The saturation field of the spin-1 Heisenberg bond-alternating chain with biquadratic exchange

Each cell n ∈ ℤ has spins aₙ and bₙ of length 1 (ħ = 1), and

H = H₀ − h Sᶻ_total, with H₀ = Σₙ [aₙ·bₙ + 2 bₙ·aₙ₊₁ − 0.5 (aₙ·bₙ)² − (bₙ·aₙ₊₁)²].

Bracket h_sat, the least h at which the polarized state is a ground state.

Bounds and percentage ranges are rounded outwards (lower ends down, upper ends up). Excesses come from the printed numbers.

The polarized state has ⟨H₀⟩ = 1 + 2 × 1 − 0.5 × 1 − 1 = 1.5 per cell. A magnon (one spin lowered by a step) of momentum k costs an eigenvalue of h + T, where the Hermitian matrix T has

T_aa = −3, T_bb = −3, T_ab = 1 + 2 e^(−ik).

With u = cos k, det(h + T) = h² − 6h − 4u + 4. This is h(h − 6) at k = 0 and (h − 4)(h − 2) at k = π. Over all k, the largest root in h occurs at k = 0. Below it a magnon lowers the energy, so h_sat ≥ h₁ = 6, where det(h + T) = −4(u − 1).

N magnons that change H₀ by E prove h_sat ≥ −E/N. A site named twice is lowered twice. On Bloch sums of the magnon pairs a₁a₁, a₁b₁, b₁b₁ and b₁a₂ with momentum 0, H₀ changes by [[−7.5, 1.5, −1.5, 3], [1.5, −5.5, 1.5, 0], [−1.5, 1.5, −7.5, 3], [3, 0, 3, −5]], with lowest level at most −12.1804, so h_sat ≥ 6.0902, above h₁. Each row below limits the span from the first magnon to the last, in sites ordered a₁, b₁, a₂, …, which cramps the larger N.

N | greatest span | states | momentum | mean span | h_sat ≥ | above h₁?
2 | 48 | 98 | 0 | 0.8 | 6.3567 | yes
3 | 24 | 648 | 0 | 8.2 | 6.2395 | yes
4 | 12 | 860 | 0 | 7.2 | 6.3157 | yes
5 | 8 | 756 | 0 | 6.2 | 6.0696 | yes
6 | 6 | 432 | 0 | 5.1 | 5.6291 | no

The two magnons favour a₁a₁ (25%), b₁b₁ (25%) and b₁a₂ (20%), with the rest spread over other configurations.

From above, H is the sum of the translates of

K = a₁·b₁ + 2 b₁·a₂ − (1/2) (a₁·b₁)² − (b₁·a₂)² − h[(1/2) (aᶻ₁ + aᶻ₂) + bᶻ₁],

whose polarized state lies below all its states with 1, 2, 3 and 4 magnons beyond h ≈ 6.562, 7.380, 5.751 and 4.784 respectively (no larger number needs more than the highest of these), so h_sat ≤ 7.380. Longer runs of sites, and added terms that cancel between translates, give these upper bounds:

best cluster tried of each length | equal shares | best terms added | excess over 6.3567 | time
a₁b₁a₂ | 7.380 | 6.582 | 3.5% | 0.04 s
b₁…a₃ | 7.578 | 6.488 | 2.1% | 0.07 s
a₁…a₃ | 7.642 | 6.434 | 1.2% | 0.2 s
b₁…a₄ | 7.106 | 6.407 | 0.79% | 0.9 s

So 6.3567 ≤ h_sat ≤ 6.407, which exceeds h₁ by 5.9 to 6.8%. The lower bound comes from the row with N = 2 and greatest span 48, and the upper from the row b₁…a₄, by separate certificates that are not printed.

With coupling g on (bₙ·aₙ₊₁)², and 2, 3 and 4 magnons kept within spans of only 32, 16 and 10 sites, which can understate or hide their binding:

g | h₁ | reached at | from 2 to 4 magnons | best upper bound on b₁…a₄
−0.25 | 6 | k = 0 | not needed | 6.0001
−0.5 | 6 | k = 0 | no clear gain | 6.0056
−1.5 | 6 | k = 0 | 6.9527 (N = 2) | 6.9773
−2 | 6 | k = 0 | 7.6194 (N = 2) | 7.6316
−3 | 6 | k = 0 | 9.0310 (N = 2) | 9.0350